Raising a lower bound a few operators at a time: 6 electrons in 5 orbitals of glyoxylic acid with its O5–H7 bond stretched to 1.25 Å

Glyoxylic acid (C₂H₂O₃, SMILES O=CC(=O)O, with its heavy atoms numbered from the left), with its O5–H7 bond stretched from 0.97 to 1.25 Å. Bond lengths in Å: C3–O4 1.20. We keep 6 electrons in 5 atom-centred combinations of RHF/6-31G* orbitals, and freeze the other 32. They are 1 = p(O5), 2 = p(C3), 3 = p(O4), 4 = sp(O5→H7), 5 = s(H7).

Let a_p and b_p remove an up and a down electron from orbital p, and E_pq = a_p†a_q + b_p†b_q. Then H = Σ h_pq E_pq + ½ Σ (pq|rs) (E_pq E_rs − δ_qr E_ps) is defined by these rounded integrals, with h_pq = h_qp and (pq|rs) = (qp|rs) = (rs|pq). Any others are set to zero. That can drop small repulsion integrals, apart from their mean field, which we add to h. With that and the rounding, this H is only a model of the active space. Energies are in millihartree.
h11 = −2991, h22 = −2102, h33 = −2047, h44 = −3292, h55 = −2104, h12 = −119, h13 = −5, h23 = −158, h45 = −259
(11|11) = 794, (11|22) = 353, (11|33) = 231, (11|44) = 754, (11|55) = 371, (22|22) = 656, (22|33) = 383, (22|44) = 339, (22|55) = 235, (33|33) = 805, (33|44) = 234, (33|55) = 209, (44|44) = 948, (44|55) = 458, (55|55) = 744
(12|12) = 5, (14|14) = 62, (15|15) = 4, (23|23) = 7, (45|45) = 14
(11|12) = −5, (11|13) = 9, (11|23) = −8, (11|45) = −20, (22|12) = −7, (22|13) = −2, (22|23) = −6, (33|12) = −9, (33|13) = 7, (33|23) = −11, (33|45) = 3, (44|12) = −8, (44|13) = 9, (44|23) = −6, (44|45) = −12, (55|13) = 2, (55|45) = 22
(12|45) = 2, (14|15) = 2, (14|24) = −3

E₀ is the lowest energy of this finite-basis H for 6 electrons with total spin 0. ⟨H⟩ is linear in the moments γ_pq = ⟨E_pq⟩ and Γ(pq|rs) = ⟨E_pq E_rs⟩ − δ_qr γ_ps, the spin-free one- and two-electron reduced density matrices (RDMs). As H is real, we can take the state to be real, with γ_pq = γ_qp and Γ(pq|rs) = Γ(rs|pq) = Γ(qp|sr). Minimizing ⟨H⟩ over all values of the moments that meet a chosen set of necessary conditions is a semidefinite program, and gives a lower bound (the variational 2-RDM method, or bootstrap).

Our operators are the excitations E_pq, the triplet excitations M_pq = √6 b_p†a_q, the singlet pairs S_pq = b_q a_p + b_p a_q, the triplet pairs T_pq = √6 a_q a_p, the hole pairs S† and T†, and c_p = √2 a_p and c†. The square roots only clear fractions. Averaging a state over all directions of its spin leaves γ and Γ unchanged, so we always do so, for trial states too. Then γ and Γ determine the averages of our operators' products. Normal ordering gives
⟨E_pq†E_rs⟩ = δ_pr γ_qs + Γ(qp|rs)
⟨M_pq†M_rs⟩ = 3δ_pr γ_qs − Γ(qp|rs) − 2Γ(qs|rp)
⟨S_pq†S_rs⟩ = Γ(pr|qs) + Γ(ps|qr)
For holes, add 2δ_pq w_rs + 2δ_rs w_pq − δ_ps w_rq − δ_rq w_ps to each Γ(pq|rs), where w = δ − γ.

The N-representability conditions that we impose are:
- Sum rules, two for the number of electrons and one for the total spin: Σ γ_pp = 6, Σ_r Γ(pq|rr) = 5γ_pq and Σ_r Γ(pr|rq) = −γ_pq.
- Box bounds: 0 ≤ γ_pp ≤ 2, 0 ≤ Γ(pp|qq) ≤ 4, and any other γ is within ±1 and Γ within ±2.
- ⟨A†A⟩ ≥ 0 for each single operator A above.
- The square O†O has ⟨O†O⟩ ≥ 0 for every real combination O of the operators in a chosen basis, so that their moment matrix ⟨A†B⟩ is positive semidefinite. It has a block for each type of operator, and the constant 1 counts as type E. Complete blocks give the P (S, T), Q (S†, T†) and G (E, M) conditions.

This H is small enough to diagonalize, so we do that first. To make a trial state, we take the main kets of the exact lowest state, and optimize and round their amplitudes. This trial state, which we don't normalize, gives an upper bound. In its kets, pq creates the singlet pair a_p†b_q† + a_q†b_p†, and pp creates a_p†b_p†.
ψ = 100|11 33 44⟩ + 84|11 33 45⟩ + 82|11 23 44⟩ + 74|11 23 45⟩ + 45|12 33 44⟩ + 37|11 33 55⟩ + 35|11 23 55⟩ − 33|13 22 44⟩ + 31|11 22 44⟩ + 31|12 33 45⟩ + 29|11 22 45⟩ − 25|13 22 45⟩ + 15|11 22 55⟩ + 10|12 33 55⟩ + 10|22 33 44⟩ − 9|13 22 55⟩ + 5|22 33 45⟩ − 2|14 22 35⟩ + 2|14 25 33⟩ − 2|23 44 55⟩
Its energy is U ≈ −10327.111, and its correlation energy, counted from the determinant of its most occupied natural orbitals, is 53. The orbitals hold 1.84, 0.77, 1.39, 1.33 and 0.67 electrons. By the gap we mean U minus the lower bound, and by a gain or loss a rise or fall of the lower bound. We also solve with complete blocks beforehand, and use that bound and E₀ to judge our progress and decide when to stop.

We start from an empty basis, and add 31 operators by a quick search that, after each solve, takes the candidate with the highest estimated gain per operator. That gives this basis:
Complete blocks: c†
Block E: E11, E12, E14, E21, E22, E33, E41, E42, E44, E45
Block M: M12, M21, M23, M32, M33, M51, M52, M53, M55
Block S: S44, S45, S55
Block S†: S11†, S44†, S45†, S55†
The bound is then −10485.9.

At each step we look for single operators or small groups that would rule out the current minimizer, and shortlist them, mainly by cheap estimates that use ψ. We try each candidate by solving again, and keep the one that raises the bound most per operator. Those that we show or work through are picked afterwards: the winner, and a sample that favours large gains and violations. Choices are made before rounding, and ties or very near ties are broken arbitrarily. Gains, losses and computed bounds follow from the rounded gaps, so a very small gain or loss shows as zero. Moments, matrix entries, weights and other diagnostics are each rounded from unrounded values, so they can disagree in the last digits, or show as zero when small. Numbers are computed in floating point unless they are called proved. Proved bounds are rounded outwards, and the windows between them come from the printed numbers, as do percentages. By the minimizer we mean the optimal moments, taken near their analytic centre if they aren't unique.

The dual solution is a certificate: it writes ⟨H⟩ as the bound plus nonnegative terms, such as weighted squares. A term's slack is its value in ψ, so the slacks add up to the gap and show where the bound, or ψ, falls short. In a tight certificate, an operator's square can therefore have a large weight only if the operator nearly annihilates ψ. A certificate's split into squares isn't unique, so squares that we quote in different places can come from different splits.

Step 1. The gap is 158.8. We try 37 candidates, and show 11.
Terms with most slack, taking at most one from each block: the square of E33 − 0.72 E11 − 0.41 E44 + 0.4 E22 + … with weight 148 has 34; the square of M23 + 0.89 M33 + 0.48 M21 − 0.46 M12 + … with weight 31 has 27.
(a) The minimizer has Γ(12|55) = 1.04 (0.26 in ψ; coefficient 0 in ⟨H⟩), γ11 = 1.58, γ22 = 0.82, γ55 = 0.79, Γ(12|12) = −0.16, Γ(12|21) = −0.14 and Γ(55|55) = 0.16. For O = E55 − 0.9 E12 − 0.6 E21,
⟨O†O⟩ = [γ55 + Γ(55|55)] + 0.81[γ22 + Γ(12|21)] + 0.36[γ11 + Γ(12|21)] − 3Γ(12|55) + 1.08Γ(12|12) = 0.95 + 0.55 + 0.52 − 3.12 − 0.17 = −1.27, against 0.74 in ψ.
Adding E55 gains 23.6.
(b) The minimizer has Γ(12|31) = −0.47 (−0.90 in ψ; coefficient 0 in ⟨H⟩) and Γ(13|22) = 0.92 (−0.37 in ψ; coefficient −4 in ⟨H⟩, counting every term with this moment). For A = M11, B = M32, C = M23 and D = M21,
⟨A†A⟩ = 3γ11 − 3Γ(11|11) = 1.05
⟨A†B⟩ = −Γ(11|23) − 2Γ(12|31) = −1.06, ⟨B†B⟩ = 3γ22 − 2Γ(22|33) − Γ(23|32) = 0.48
⟨A†C⟩ = −Γ(11|23) − 2Γ(12|31) = −1.06, ⟨B†C⟩ = −3Γ(23|23) = −0.53, ⟨C†C⟩ = 3γ33 − 2Γ(22|33) − Γ(23|32) = 2.12
⟨A†D⟩ = −3Γ(11|12) = −1.36, ⟨B†D⟩ = −3Γ(12|32) = −0.36, ⟨C†D⟩ = 3γ13 − Γ(12|23) − 2Γ(13|22) = −1.38, ⟨D†D⟩ = 3γ11 − 2Γ(11|22) − Γ(12|21) = 2.74
So O = A + 0.9B + 0.7C + 0.6D has ⟨O†O⟩ = −3.8, against 0.35 in ψ.
Adding M11 gains 35.4.
Gains from other candidates: E23 → 22.9; E32 → 20.4; E34 → 7.6; M11, M22 and M31 → 75.4; M13 → 14.0; M31 → 16.7; M42 → 0.0; M54 → 0.0; S13† → 5.4.
We keep M11, which flips the spin in p(O5). The operator M11 + 0.4 M21 puts an electron into the bonding combination of p(O5) and p(C3), φ1 + 0.4φ2 (where φ_p is orbital p), which already holds 1.99 electrons. So its square averages to only 0.013 in ψ, against 0.48 for M11 alone. The new certificate has M11 in the square of M11 + 0.82 M33 + 0.6 M23 − 0.47 M12 + 0.45 M21 + …, with weight 33, and its cross terms with M11 supply −92 of the coefficient −238 of γ12 in ⟨H⟩.

In tables, O combines the new operators, and perhaps some already in the basis, so that its square has a negative average at the minimizer.

Step 2. The gap is 123.4. We try 35 candidates, and show 7.
The off-diagonal moments that lower the minimizer's energy most, relative to ψ, are Γ(11|13) = −2 (−0.28 in ψ; coefficient 18 in ⟨H⟩), Γ(13|44) = −2 (−0.41 in ψ; coefficient 18 in ⟨H⟩), γ23 = 0.86 (0.82 in ψ; coefficient −316 in ⟨H⟩) and γ12 = 0.48 (0.44 in ψ; coefficient −238 in ⟨H⟩).
The minimizer has Γ(14|51) = −2 (−0.83 in ψ; coefficient 4 in ⟨H⟩), γ11 = 1.65, γ55 = 0.74, Γ(11|11) = 1.40, Γ(11|45) = 1.58, Γ(44|55) = 0.84 and Γ(45|54) = 0.41. For O = M45 − 0.9 M11,
⟨O†O⟩ = [3γ55 − 2Γ(44|55) − Γ(45|54)] + 0.81[3γ11 − 3Γ(11|11)] + 1.8[Γ(11|45) + 2Γ(14|51)] = 0.13 + 0.61 − 4.36 = −3.62, against 0.74 in ψ.
Adding M45 gains 13.5.
Other candidates:
add | O | ⟨O†O⟩ | in ψ | gain
E13 | E13 + 0.7 E11 − 0.7 E33 | −5.5 | 0.10 | 24.5
E23 | E23 + 0.9 E21 − 0.5 E11 | −3.1 | 2.1 | 11.0
E31 | E31 − 0.8 E33 + 0.8 E44 | −5.1 | 1.2 | 25.7
E32 | E12 + E32 − 0.6 E11 | −4.6 | 0.74 | 18.5
M13 | M13 + 0.9 M33 | −8.4 | 2.9 | 11.7
M31 | M31 + M33 | −10 | 2.9 | 14.4
We keep E31, which moves an electron from p(O5) to p(O4). The operator E31 + 0.7 E21 puts an electron into the bonding combination of p(O4) and p(C3), φ3 + 0.7φ2, which already holds 1.96 electrons. So its square averages to only 0.065 in ψ, against 0.67 for E31 alone. The new certificate has E31 in the square of E31 + 0.53 E21 − 0.53 E22 + 0.4 E44 + …, with weight 7.6, and its cross terms with E31 supply 6.0 of the coefficient 18 of Γ(13|44) in ⟨H⟩.

If a square averages to −v at the minimizer, forcing it up to zero should raise the bound by about kv²/2, where k is its stiffness. A new operator often gains more than that, since it allows other squares too. One extra solve gives the stiffness of every square: 1/k = gᵀ(∇²Φ)⁻¹g, where g is the gradient of that average with respect to the independent moments, and Φ = −μ Σ log det is the interior-point solver's barrier, summed over the blocks and scalar inequalities, at the central path's point with μ = gap/200. These estimates can be a poor guide, so we leave them out at steps where box bounds account for much of the gap.

Step 3. The gap is 97.7. We try 35 candidates, and show 12.
Slack in each block or other part of the certificate, leaving out any that rounds to zero: box bounds 12, single operators 10, E 35, M 18, S† 7, c† 16.
Terms with most slack: the square of E33 − 0.66 E11 + 0.55 E22 − 0.51 E44 + … with weight 167 has 28; the square of M23 + 0.94 M33 + 0.89 M11 + 0.55 M21 + … with weight 29 has 12.
(a) The minimizer has Γ(14|51) = −2 (−0.83 in ψ; coefficient 4 in ⟨H⟩). For A = S14† and B = S15†,
⟨A†A⟩ = 2 − γ11 − γ44 + Γ(11|44) + Γ(14|41) = 0
⟨A†B⟩ = −γ45 + Γ(11|45) + Γ(14|51) = −1.28, ⟨B†B⟩ = 2 − γ11 − γ55 + Γ(11|55) + Γ(15|51) = 0.03
So O = A + B has ⟨O†O⟩ = −2.5, against 0.03 in ψ.
Adding S14† and S15† would give the enlarged matrix the lowest eigenvalue −1.3, whose eigenvector's square has stiffness 32, which suggests a gain of 27. They gain 5.1, though neither helps alone.
(b) The minimizer has Γ(14|51) = −2 (−0.83 in ψ; coefficient 4 in ⟨H⟩), γ11 = 1.65, γ55 = 0.75, Γ(11|11) = 1.41, Γ(11|45) = 1.59, Γ(44|55) = 0.84 and Γ(45|54) = 0.41. For O = M45 − 0.9 M11,
⟨O†O⟩ = [3γ55 − 2Γ(44|55) − Γ(45|54)] + 0.81[3γ11 − 3Γ(11|11)] + 1.8[Γ(11|45) + 2Γ(14|51)] = 0.16 + 0.58 − 4.34 = −3.60, against 0.74 in ψ.
Adding M45 would give eigenvalue −2.7 and stiffness 0.25, so we expect 0.9. It gains 13.7.
(c) The minimizer has γ44 = 1.40. For O = M11 − 0.8 M54,
⟨O†O⟩ = [3γ11 − 3Γ(11|11)] + 0.64[3γ44 − 2Γ(44|55) − Γ(45|54)] + 1.6[Γ(11|45) + 2Γ(14|51)] = 0.72 + 1.35 − 3.86 = −1.79, against 2.0 in ψ.
Adding M54 would give eigenvalue −1.8 and stiffness 0.34, so we expect 0.6. It gains 3.4.
Gains from other candidates: the constant → 12.5; E15 → 4.0; E32 → 11.2; E34 → 6.9; M13, M31 and M44 → 39.2; M14 → 0.0; M44 → 12.8; S11 → 4.8; T14 and T15 → 4.8.
We keep M45, which moves an electron from s(H7) to sp(O5→H7) and flips its spin. The operator M45 + 0.7 M55 puts an electron into the bonding combination of sp(O5→H7) and s(H7), φ4 + 0.7φ5, which already holds 1.96 electrons. So its square averages to only 0.11 in ψ, against 0.34 for M45 alone. The new certificate has M45 in the square of M45 + 0.47 M55 − 0.018 M11, with weight 56, and its cross terms with M45 supply all of the coefficient 4 of Γ(14|51) in ⟨H⟩.

Step 4. The gap is 84.0. We try 36 candidates, and show 6.
Off the diagonal, the energy is lowered most by γ23 = 0.88 (0.82 in ψ; coefficient −316 in ⟨H⟩), γ12 = 0.49 (0.44 in ψ; coefficient −238 in ⟨H⟩) and Γ(13|44) = −0.96 (−0.41 in ψ; coefficient 18 in ⟨H⟩).
The minimizer has Γ(15|53) = −0.88 (0.10 in ψ; coefficient 0 in ⟨H⟩) and Γ(11|23) = 1.24 (1.56 in ψ; coefficient −16 in ⟨H⟩). For A = M13, B = M12 and C = M55,
⟨A†A⟩ = 3γ33 − 2Γ(11|33) − Γ(13|31) = 0.54
⟨A†B⟩ = 3γ23 − 2Γ(11|23) − Γ(12|31) = 0.94, ⟨B†B⟩ = 3γ22 − 2Γ(11|22) − Γ(12|21) = 0.17
⟨A†C⟩ = −Γ(13|55) − 2Γ(15|53) = 1.42, ⟨B†C⟩ = −Γ(12|55) − 2Γ(15|52) = −0.06, ⟨C†C⟩ = 3γ55 − 3Γ(55|55) = 1.78
So O = A − 0.8B − 0.5C has ⟨O†O⟩ = −1.9, against 0.51 in ψ.
Adding M13 would give eigenvalue −1.6 and stiffness 0.40, so we expect 0.5. It gains 8.2.
Other candidates:
add | lowest eigenvector of the enlarged matrix | eigenvalue −v | eigenvector's square in ψ | k | kv²/2 | gain
E32 | 0.6 E33 − 0.6 E32 − 0.5 E45 − 0.1 E21 + … | −0.61 | 0.10 | 0.82 | 0.2 | 13.1
E55 | 0.6 E55 − 0.5 E31 − 0.5 E22 − 0.3 E44 + … | −0.35 | 0.36 | 9.0 | 0.6 | 6.3
M22 | 0.7 M32 + 0.5 M22 − 0.3 M23 − 0.2 M12 + … | −0.28 | 0.045 | 0.39 | <0.1 | 7.2
S13† | 0.8 S11† + 0.6 S13† + 0.1 S55† − 0.1 S45† + … | −0.22 | 0.15 | 1.4 | <0.1 | 0.0
S14†, S34† | 0.8 S14† − 0.6 S34† | −1.2 | 0.03 | 28 | 20 | 6.2
We keep E32, which moves an electron from p(C3) to p(O4). The operator E32 − 0.7 E33 takes an electron from the antibonding combination of p(C3) and p(O4), φ2 − 0.7φ3, which holds only 0.21 electrons. So its square averages to only 0.15 in ψ, against 1.1 for E32 alone. The new certificate has E32 in the square of E33 − 0.74 E32 − 0.16 E22 − 0.16 E44 + …, with weight 65, and its cross terms with E32 supply −96 of the coefficient −316 of γ23 in ⟨H⟩.

Step 5. The gap is 70.9. We try 35 candidates, and show 10.
Terms with most slack: the square of E33 − 0.64 E44 + 0.59 E22 − 0.57 E11 + … with weight 145 has 22; the square of M11 + 0.82 M23 + 0.77 M33 + 0.66 M21 + … with weight 21 has 9.
The minimizer has Γ(23|54) = −0.01 (0.77 in ψ; coefficient 0 in ⟨H⟩) and Γ(23|44) = 1.42 (1.08 in ψ; coefficient −12 in ⟨H⟩). For A = E44, B = E45 and C = E23,
⟨A†A⟩ = γ44 + Γ(44|44) = 2.20
⟨A†B⟩ = γ45 + Γ(44|45) = 1.53, ⟨B†B⟩ = γ55 + Γ(45|54) = 1.16
⟨A†C⟩ = Γ(23|44) = 1.42, ⟨B†C⟩ = Γ(23|54) = −0.01, ⟨C†C⟩ = γ33 + Γ(23|32) = 1.56
So O = A − B − 0.7C has ⟨O†O⟩ = −0.94, against 0.62 in ψ.
Adding E23 would give eigenvalue −0.65 and stiffness 1.2, so we expect 0.3. It gains 33.9.
Other candidates:
add | eigenvector | −v | in ψ | k | kv²/2 | gain
E34 | 0.7 E14 − 0.7 E34 − 0.09 E42 + … | −1.8 | 0.06 | 6.2 | 10 | 5.9
E54 | 0.6 E33 − 0.5 E54 − 0.4 E32 + 0.3 E11 + … | −0.51 | 0.16 | 1.1 | 0.1 | 14.5
E55 | 0.6 E22 − 0.5 E55 − 0.4 E21 − 0.2 E31 + … | −0.17 | 0.13 | 73 | 1.1 | 11.7
M13 | 0.7 M13 − 0.6 M55 − 0.2 M45 − 0.1 M12 + … | −2.7 | 0.60 | 0.56 | 2.0 | 12.5
M31 | 0.7 M31 − 0.6 M55 + 0.2 M21 − 0.2 M45 + … | −2.7 | 0.60 | 0.40 | 1.5 | 12.2
M44 | 0.6 M44 − 0.5 M32 − 0.3 M21 + 0.3 M55 + … | −0.43 | 0.10 | 39 | 3.6 | 8.3
M54 | 0.5 M23 + 0.5 M55 − 0.5 M54 + 0.4 M33 + … | −0.26 | 0.037 | 30 | 1.0 | 1.0
S14†, S34† | 0.7 S14† − 0.7 S34† | −1.5 | 0.04 | 17 | 19 | 6.2
T15†, T35† | 0.7 T15† − 0.7 T35† | −1.9 | 0.15 | 9.1 | 16 | 5.2
We keep E23, which moves an electron from p(O4) to p(C3). The operator E23 − 1.4 E22 takes an electron from the antibonding combination of p(O4) and p(C3), φ3 − 1.4φ2, which holds only 0.21 electrons. So its square averages to only 0.57 in ψ, against 1.7 for E23 alone. The new certificate has E23 in the square of E33 + 0.53 E23 − 0.45 E22 − 0.44 E11 + …, with weight 136, and its cross terms with E23 supply −64 of the coefficient −316 of γ23 in ⟨H⟩.

Step 6. The gap is 37.0. We try 32 candidates.
Slack by part: single operators 5.5, E 23.7, M 4.5, S 0.4, S† 2.9.
Terms with most slack: the square of E33 − 0.63 E11 − 0.6 E44 + 0.36 E22 + … with weight 146 has 13; the square of S33† with weight 23 has 3.4.
Off the diagonal, the energy is lowered most by γ45 = 0.909 (0.901 in ψ; coefficient −518 in ⟨H⟩), γ12 = 0.450 (0.437 in ψ; coefficient −238 in ⟨H⟩), Γ(14|14) = −0.04 (0.00 in ψ; coefficient 62 in ⟨H⟩) and Γ(11|13) = −0.40 (−0.28 in ψ; coefficient 18 in ⟨H⟩).
As a check, we then solve for each operator not yet in block E, with these gains: the constant → 6.1; E13 → 3.3; E15 → 0.5; E24 → 0.0; E25 → 0.0; E34 → 0.2; E35 → 0.0; E43 → 0.0; E51 → 0.0; E52 → 0.1; E53 → 0.0; E54 → 5.9; E55 → 6.1.
And for each not yet in block M: M13 → 1.1; M14 → 0.0; M15 → 0.0; M22 → 7.0; M24 → 0.0; M25 → 0.0; M31 → 2.1; M34 → 0.0; M35 → 0.0; M41 → 0.0; M42 → 0.1; M43 → 0.0; M44 → 7.0; M54 → 0.1.
And for each not yet in block S†: S12† → 0.8; S13† → 0.0; S14† → 0.0; S15† → 0.0; S22† → 0.0; S23† → 0.0; S24† → 0.0; S25† → 0.0; S33† → 0.0; S34† → 0.0; S35† → 0.0.
The best of these is also the best of our candidates. We keep M22, which flips the spin in p(C3). To see why M32 and M22 go together, note that M32|11 22 45⟩ = −M22|11 23 45⟩. These kets have amplitudes 29 and 74 in ψ, so they cancel in M32 + 0.39 M22. Its square averages to 0.044 in ψ, against 0.40 for M32 alone. The new certificate has M22 in the square of M32 + 0.66 M11 + 0.53 M22 − 0.1 M33 + …, with weight 27, and its cross terms with M22 supply 5.7 of the coefficient 7 of Γ(23|32) in ⟨H⟩.

Step 7. The gap is 30.0. We try 29 candidates, and show 8.
(a) The minimizer has γ22 = 0.82 (0.77 in ψ) and Γ(12|33) = 0.79 (0.71 in ψ; coefficient −18 in ⟨H⟩). For A = E22, B = E33, C = E21 and D = 1,
⟨A†A⟩ = γ22 + Γ(22|22) = 0.972
⟨A†B⟩ = Γ(22|33) = 0.906, ⟨B†B⟩ = γ33 + Γ(33|33) = 2.212
⟨A†C⟩ = γ12 + Γ(12|22) = 0.672, ⟨B†C⟩ = Γ(12|33) = 0.792, ⟨C†C⟩ = γ11 + Γ(12|21) = 1.34
⟨A†D⟩ = γ22 = 0.8244, ⟨B†D⟩ = γ33 = 1.387, ⟨C†D⟩ = γ12 = 0.469, ⟨D†D⟩ = 1
So O = A + 0.9B − 0.4C − 1.9D has ⟨O†O⟩ = −0.052, against 0.019 in ψ.
Adding the constant would give eigenvalue −0.024 and stiffness 2900, so we expect 0.8. It gains 5.5.
(b) The minimizer has Γ(14|43) = 1.63 (0.20 in ψ; coefficient 0 in ⟨H⟩). For A = S14† and B = S34†,
⟨A†A⟩ = 2 − γ11 − γ44 + Γ(11|44) + Γ(14|41) = 0
⟨A†B⟩ = −γ13 + Γ(13|44) + Γ(14|43) = 1.43, ⟨B†B⟩ = 2 − γ33 − γ44 + Γ(33|44) + Γ(34|43) = 0.30
So O = A − 0.9B has ⟨O†O⟩ = −2.3, against 0.06 in ψ.
Adding S14† and S34† would give eigenvalue −1.3 and stiffness 1.5, so we expect 1.3. They gain 1.1, though neither helps alone.
(c) The minimizer has Γ(15|53) = −1.10 (0.10 in ψ; coefficient 0 in ⟨H⟩), γ11 = 1.76, γ55 = 0.68, Γ(11|33) = 2.42, Γ(13|31) = −1.11, Γ(13|55) = −0.20 and Γ(55|55) = 0.12. For O = M31 − M55,
⟨O†O⟩ = [3γ11 − 2Γ(11|33) − Γ(13|31)] + [3γ55 − 3Γ(55|55)] + 2[Γ(13|55) + 2Γ(15|53)] = 1.55 + 1.68 − 4.80 = −1.57, against 3.3 in ψ.
Adding M31 would give eigenvalue −1.7 and stiffness 0.11, so we expect 0.2. It gains 3.7.
Gains from other candidates: E25 → 0.0; E55 → 5.5; M54 → 0.4; S11 → 1.9; T12† and T23† → 1.4.
We keep the constant.

Step 8. The gap is 24.45. We try 28 candidates, and show 13.
Terms with most slack: the square of E33 + 0.66 E22 − 0.44 E44 − 0.92 + … with weight 237 has 11.
(a) The minimizer has Γ(33|44) = 1.93 (1.87 in ψ) and Γ(33|45) = 1.32 (1.24 in ψ; coefficient 6 in ⟨H⟩). For A = E33, B = E44, C = E23 and D = E54,
⟨A†A⟩ = γ33 + Γ(33|33) = 2.21
⟨A†B⟩ = Γ(33|44) = 1.928, ⟨B†B⟩ = γ44 + Γ(44|44) = 2.11
⟨A†C⟩ = Γ(23|33) = 0.62, ⟨B†C⟩ = Γ(23|44) = 1.07, ⟨C†C⟩ = γ33 + Γ(23|32) = 1.68
⟨A†D⟩ = Γ(33|45) = 1.32, ⟨B†D⟩ = Γ(44|45) = 0.65, ⟨C†D⟩ = Γ(23|45) = 0.75, ⟨D†D⟩ = γ44 + Γ(45|54) = 1.88
So O = A − B + 0.5C − 0.5D has ⟨O†O⟩ = −0.14, against 0.11 in ψ.
Adding E54 would give eigenvalue −0.11 and stiffness 0.48, so we expect less than 0.01. It gains 9.66.
(b) The minimizer has Γ(15|53) = −0.67 (0.10 in ψ; coefficient 0 in ⟨H⟩), γ33 = 1.39, γ55 = 0.67, Γ(11|33) = 2.44, Γ(13|31) = −1.12, Γ(13|55) = −0.11 and Γ(55|55) = 0.12. For O = M13 − 0.7 M55,
⟨O†O⟩ = [3γ33 − 2Γ(11|33) − Γ(13|31)] + 0.49[3γ55 − 3Γ(55|55)] + 1.4[Γ(13|55) + 2Γ(15|53)] = 0.41 + 0.81 − 2.03 = −0.81, against 1.1 in ψ.
Adding M13 would give eigenvalue −1.0 and stiffness 0.051, so we expect 0.03. It gains 0.79.
Gains from other candidates: E13 → 1.90; E34 → 0.04; E52 → 0.00; M13, M31 and M54 → 2.04; M31 → 1.32; M54 → 0.51; S15, S24 and S35 → 0.00; S34 and S35 → 0.09; S12† → 0.48; T14† and T15† → 0.86; T14† and T24† → 0.53.
We keep E54, which moves an electron from sp(O5→H7) to s(H7). The new certificate has E54 in the square of E44 + 0.74 E11 + 0.24 E54 − 3.4 + …, with weight 432.

Step 9. The gap is 14.79. We try 26 candidates, and show 9.
Slack by part: single operators 2.0, E 7.9, M 3.7, S† 1.2.
Terms with most slack: the square of E33 + 0.55 E22 − 0.37 E21 − 1.17 + … with weight 200 has 3.6; the square of M32 + 0.44 M11 − 0.43 M12 + 0.32 M21 + … with weight 51 has 2.2; the square of S14† with weight 55 has 1.9.
(a) The minimizer has Γ(13|54) = −0.08 (−0.30 in ψ; coefficient 0 in ⟨H⟩) and Γ(13|44) = −0.60 (−0.41 in ψ; coefficient 18 in ⟨H⟩). For A = E13, B = E44 and C = E45,
⟨A†A⟩ = γ33 + Γ(13|31) = 0.28
⟨A†B⟩ = Γ(13|44) = −0.60, ⟨B†B⟩ = γ44 + Γ(44|44) = 2.14
⟨A†C⟩ = Γ(13|54) = −0.08, ⟨B†C⟩ = γ45 + Γ(44|45) = 1.55, ⟨C†C⟩ = γ55 + Γ(45|54) = 1.21
So O = A + 0.9B − 0.9C has ⟨O†O⟩ = −0.45, against 0.21 in ψ.
Adding E13 would give eigenvalue −0.27 and stiffness 87, so we expect 3.2. It gains 2.54.
(b) The minimizer has Γ(15|52) = −0.21 (−0.14 in ψ; coefficient 0 in ⟨H⟩) and Γ(15|42) = −0.11 (−0.18 in ψ; coefficient 0 in ⟨H⟩). For A = M12, B = M55, C = M54 and D = M22,
⟨A†A⟩ = 3γ22 − 2Γ(11|22) − Γ(12|21) = 0.24
⟨A†B⟩ = −Γ(12|55) − 2Γ(15|52) = 0.14, ⟨B†B⟩ = 3γ55 − 3Γ(55|55) = 1.66
⟨A†C⟩ = −Γ(12|45) − 2Γ(15|42) = −0.13, ⟨B†C⟩ = 3γ45 − 3Γ(45|55) = 1.95, ⟨C†C⟩ = 3γ44 − 2Γ(44|55) − Γ(45|54) = 2.36
⟨A†D⟩ = −3Γ(12|22) = −0.62, ⟨B†D⟩ = −Γ(22|55) − 2Γ(25|52) = −0.02, ⟨C†D⟩ = −Γ(22|45) − 2Γ(24|52) = −0.01, ⟨D†D⟩ = 3γ22 − 3Γ(22|22) = 1.84
So O = A − 0.8B + 0.7C + 0.3D has ⟨O†O⟩ = −0.33, against 0.024 in ψ.
Adding M54 would give eigenvalue −0.19 and stiffness 14, so we expect 0.25. It gains 2.00.
Gains from other candidates: E24 → 0.00; E25 → 0.00; E34 → 0.45; M13 → 0.89; M31 → 2.39; S14† and S34† → 0.33; T12† and T23† → 0.26.
We keep E13, which moves an electron from p(O4) to p(O5). Note that E13|13 22 45⟩ = E23|11 23 45⟩ and E13|14 22 35⟩ = −0.5 E23|11 23 45⟩. In ψ, |13 22 45⟩, |14 22 35⟩ and |11 23 45⟩ have amplitudes −25, −2 and 74, so they cancel in E13 + 0.32 E23. Its square averages to 0.010 in ψ, against 0.22 for E13 alone. The new certificate has E13 in the square of E13 + 0.34 E23 − 0.23 E22 + 0.18 E44 + …, with weight 30, and its cross terms with E13 supply 10 of the coefficient 18 of Γ(13|44) in ⟨H⟩.

Step 10. The gap is 12.25. We try 27 candidates, and show 7.
Off the diagonal, the energy is lowered most by γ12 = 0.48 (0.44 in ψ; coefficient −238 in ⟨H⟩), Γ(12|33) = 0.77 (0.71 in ψ; coefficient −18 in ⟨H⟩) and Γ(12|44) = 0.67 (0.61 in ψ; coefficient −16 in ⟨H⟩).
add | eigenvector | −v | in ψ | k | kv²/2 | gain
E25 | 0.8 E14 − 0.5 E42 + 0.3 E25 + 0.2 E41 | −0.047 | 0.069 | 0.25 | <0.01 | 0.00
E51 | 0.7 E41 − 0.5 E42 + 0.4 E51 + 0.3 E14 | −0.092 | 0.081 | 87 | 0.37 | 0.41
M13 | 0.7 M13 − 0.5 M55 − 0.4 M45 + 0.1 M23 + … | −1.2 | 0.19 | 0.017 | 0.01 | 0.19
M13, M31, M44 | 0.6 M13 + 0.5 M31 + 0.4 M44 − 0.4 M55 + … | −2.0 | 0.60 | 0.013 | 0.03 | 2.11
M31 | 0.7 M31 − 0.5 M55 − 0.4 M45 + 0.3 M21 + … | −1.0 | 0.31 | 0.023 | 0.01 | 1.84
M54 | 0.5 M12 − 0.5 M55 + 0.5 M54 + 0.4 M23 + … | −0.29 | 0.012 | 10 | 0.42 | 2.11
S34, S35 | 0.8 S35 − 0.5 S34 | −0.037 | 0.029 | 82 | 0.06 | 0.06
We keep M54, which moves an electron from sp(O5→H7) to s(H7) and flips its spin. Note that M55|11 23 45⟩ = M54|11 23 44⟩. These kets have amplitudes 74 and 82 in ψ, so they cancel in M55 − 0.9 M54. Its square averages to 0.027 in ψ, against 1.7 for M55 alone. The new certificate has M54 in the square of M11 + 0.83 M55 + 0.81 M45 − 0.39 M54 + …, with weight 67, and its cross terms with M54 supply −132 of the coefficient −518 of γ45 in ⟨H⟩.

Step 11. The gap is 10.14. We try 24 candidates, and show 9.
Terms with most slack: the square of E33 + 0.53 E22 − 0.29 E44 − 1.25 + … with weight 351 has 2.4; the square of M32 − 0.39 M12 − 0.28 M33 + 0.27 M21 + … with weight 50 has 2.0.
(a) The minimizer has Γ(15|53) = −0.56 (0.10 in ψ; coefficient 0 in ⟨H⟩). For A = S35, B = S15 and C = S24,
⟨A†A⟩ = Γ(33|55) + Γ(35|53) = 0.44
⟨A†B⟩ = Γ(13|55) + Γ(15|53) = −0.74, ⟨B†B⟩ = Γ(11|55) + Γ(15|51) = 0.66
⟨A†C⟩ = Γ(23|45) + Γ(25|43) = 0.39, ⟨B†C⟩ = Γ(12|54) + Γ(14|52) = 0.26, ⟨C†C⟩ = Γ(22|44) + Γ(24|42) = 0.57
So O = A + 0.8B − 0.6C has ⟨O†O⟩ = −0.83, against 0.26 in ψ.
Adding S15, S24 and S35 would give eigenvalue −0.42 and stiffness 0.23, so we expect 0.02. They gain 0.00.
(b) The minimizer has Γ(15|53) = −0.56 (0.10 in ψ; coefficient 0 in ⟨H⟩). For A = M31, B = M45, C = M55 and D = M21,
⟨A†A⟩ = 3γ11 − 2Γ(11|33) − Γ(13|31) = 1.58
⟨A†B⟩ = −Γ(13|45) − 2Γ(15|43) = 0.24, ⟨B†B⟩ = 3γ55 − 2Γ(44|55) − Γ(45|54) = 0.32
⟨A†C⟩ = −Γ(13|55) − 2Γ(15|53) = 1.29, ⟨B†C⟩ = −3Γ(45|55) = −0.72, ⟨C†C⟩ = 3γ55 − 3Γ(55|55) = 1.66
⟨A†D⟩ = −2Γ(11|23) − Γ(12|31) = −2.15, ⟨B†D⟩ = −Γ(12|45) − 2Γ(15|42) = 0.11, ⟨C†D⟩ = −Γ(12|55) − 2Γ(15|52) = 0.10, ⟨D†D⟩ = 3γ11 − 2Γ(11|22) − Γ(12|21) = 3.23
So O = A − 0.8B − 0.8C + 0.6D has ⟨O†O⟩ = −2.1, against 0.53 in ψ.
Adding M31 would give eigenvalue −0.92 and stiffness 0.018, so we expect 0.01. It gains 1.95.
Gains from other candidates: E24 → 0.00; E34 → 0.00; E43 → 0.00; E53 → 0.00; M13 → 0.10; M13, M31 and M44 → 2.13; S14† and S34† → 0.00.
We keep M31, which moves an electron from p(O5) to p(O4) and flips its spin.

Step 12. The gap is 8.19. We try 34 candidates, and show 5.
Off the diagonal, the energy is lowered most by γ12 = 0.466 (0.437 in ψ; coefficient −238 in ⟨H⟩), Γ(12|33) = 0.77 (0.71 in ψ; coefficient −18 in ⟨H⟩), Γ(14|24) = 0.15 (0.00 in ψ; coefficient −6 in ⟨H⟩) and Γ(12|44) = 0.66 (0.61 in ψ; coefficient −16 in ⟨H⟩).
Gains from some candidates: E25 → 0.23; M13 → 0.18; M14, M24 and M42 → 0.00; S11, S12 and S13 → 0.00; T12† and T23† → 0.46.
A larger group can help where its members can't. So when progress is slow, we may also add many of a block's operators at once, and repeatedly drop those that the certificate needs least. Of the groups along the way that are small enough for one step (never over 14) and keep over 15% of the gain that the pruning starts with, we take the one that gains most per operator. Blocks that are hardly violated or lack fewer than four operators are left out. A dash means that the operators added gain too little to be worth pruning, or that pruning left no such group.
block | lowest eigenvalue if complete | missing operators | gain from all | group left by pruning | its gain | per operator
E | −0.14 | 10 | 1.19 | E15, E24, E25, E51, E55 | 1.04 | 0.21
M | −0.39 | 11 | 0.99 | M13, M14, M15, M24, M41, M42, M44 | 0.92 | 0.13
S | −0.17 | 12 | 0.29 | – | – | –
S† | −0.27 | 11 | 3.06 | S23†, S33† | 1.13 | 0.57
T† | −0.035 | 10 | 1.58 | T12†, T14†, T15†, T23†, T24†, T25† | 1.16 | 0.19
We keep S23† and S33†.

Steps 13 to 22, showing only what we keep:
step | gap | add | O | ⟨O†O⟩ | in ψ | gain
13 | 7.06 | S23 | S55 − 0.8 S23 − 0.6 S45 | −2.1 | 0.74 | 0.52
14 | 6.54 | S12† | S44† − 0.7 S12† − 0.3 S55† | −0.28 | 0.11 | 0.65
15 | 5.89 | M13 | M13 + M45 + 0.5 M55 + 0.4 M23 | −0.14 | 0.025 | 0.32
16 | 5.57 | S22† | S44† − 0.9 S23† − 0.7 S22† − 0.3 S55† | −0.17 | 0.026 | 0.30
17 | 5.27 | E25 | E14 + 0.5 E25 − 0.2 E42 | −0.019 | 0.014 | 0.27
18 | 5.00 | E35 | E14 − 0.4 E35 + 0.23 E25 | −0.0083 | 0.0034 | 0.23
19 | 4.77 | T14†, T24† | T14† + 0.35 T24† | −0.0094 | 0.0047 | 0.51
20 | 4.26 | T35† | T14† + 0.6 T24† − 0.3 T35† | −0.013 | 0.019 | 0.34
21 | 3.92 | T15†, T25† | T15† + 0.9 T14† + 0.2 T25† | −0.027 | 0.0051 | 0.37
22 | 3.55 | T34† | T14† + 0.3 T24† − 0.3 T34† − 0.2 T35† | −0.0049 | 0.0020 | 0.19

With 25 operators added, the bound is −10330.47 and the gap is 3.36. We stop here to keep the program small.

To judge what completing one block would gain, we can add up kv²/2 over the negative eigenvectors that it would have at the last minimizer:
block | lowest eigenvalue | Σ kv²/2 | gain
E | −0.13 | <0.01 | 0.23
M | −0.16 | <0.01 | 0.14
S | −0.11 | <0.01 | 0.74
S† | −0.026 | 0.19 | 0.36
T | −0.17 | <0.01 | 0.03
T† | −0.24 | 0.15 | 0.07
Completing every block, which gives all of P, Q and G, would leave a gap of 1.904. Adding the T1 and T2 conditions as well, ⟨O†O + OO†⟩ ≥ 0 for every cubic O, would leave 0.261.

Call an orbital full if it holds over 1.5 electrons in ψ, empty if under 0.5, and otherwise half-full. This is what the bound loses when a whole class of operators is taken out of the basis, leaving aside the constant and any linear operators:
block | takes electrons from | puts them into | operators | loss
E | full | full | 1 | 6.11
E | half-full | full | 3 | 3.14
E | full | half-full | 3 | 6.86
E | half-full | half-full | 10 | 53.1
M | full | full | 1 | 0.75
M | half-full | full | 2 | 2.26
M | full | half-full | 3 | 0.73
M | half-full | half-full | 9 | 11.41
S | half-full, half-full | – | 4 | 0.00
S† | – | full, full | 1 | 33.1
S† | – | full, half-full | 1 | 0.12
S† | – | half-full, half-full | 6 | 35.9
T† | – | full, half-full | 2 | 1.41
T† | – | half-full, half-full | 4 | 1.09

A cheaper search takes the candidate with the highest score per operator at each step, without trying the others. Let −v be the lowest eigenvalue that the candidate's block would have at the minimizer, and s the average in ψ of that eigenvector's square. To offset the factors √6, we divide the violations in blocks M, T and T† by 3 before comparing them. From the same start, each score picks up to 13 operators, and stops sooner if it finds no candidate that fits. These are its picks, and the gap after each:
By the violation v: E13 → 137.6; E34 → 131.6; E51 → 125.8; E32 → 112.3; E55 → 83.8; E23 → 45.6; M45 → 37.5; E31 → 30.4; E54 → 18.25; E24 → 18.22; S22 → 18.21; S22† → 17.45; S12† → 16.27.
By the relative violation v/(v + s): E13 → 137.6; E34 → 131.6; E51 → 125.8; M45 → 119.9; M11 → 78.4; S13† → 78.1; M22 → 71.0; M31 → 63.6; M13 → 50.7; M54 → 50.2; S12† → 49.6; M43 → 40.1; M42 → 39.6.
By their product v²/(v + s): E13 → 137.6; E34 → 131.6; E51 → 125.8; E32 → 112.3; E55 → 83.8; E23 → 45.6; M45 → 37.5; E31 → 30.4; E54 → 18.25; E24 → 18.22; S22 and S23 → 18.05; S13† → 17.92.
The search above, which also added many operators at once and pruned them, left 7.06 after 13 operators.

The sum-of-squares certificate for the conditions that we chose, rounded to rational numbers and verified in exact arithmetic, proves E₀ ≥ −10330.48. These are some of its main squares:
weight | operator | slack
501 | E22 + 0.78 E33 + 0.6 E11 − 3.34 + … | 0.76
348 | E44 + 0.56 E11 − 0.55 E45 − 2.05 + … | 0.46
135 | E33 − 0.66 E32 + 0.22 E12 − 1.39 + … | 0.19
89 | S33† + 0.71 S23† + 0.31 S22† + 0.09 S12† + … | 0.02
66 | M11 + 0.75 M22 + 0.61 M33 + 0.61 M55 + … | 0.15
47 | M45 + 0.66 M55 + 0.38 M12 + 0.27 M33 + … | 0.16

With the trial state, we have proved −10330.48 ≤ E₀ ≤ −10327.11, a window of 3.37, or 6.4% of ψ's correlation energy. Our earlier diagonalization gave E₀ ≈ −10327.36, so the lower bound is off by 3.12 and the upper by 0.25.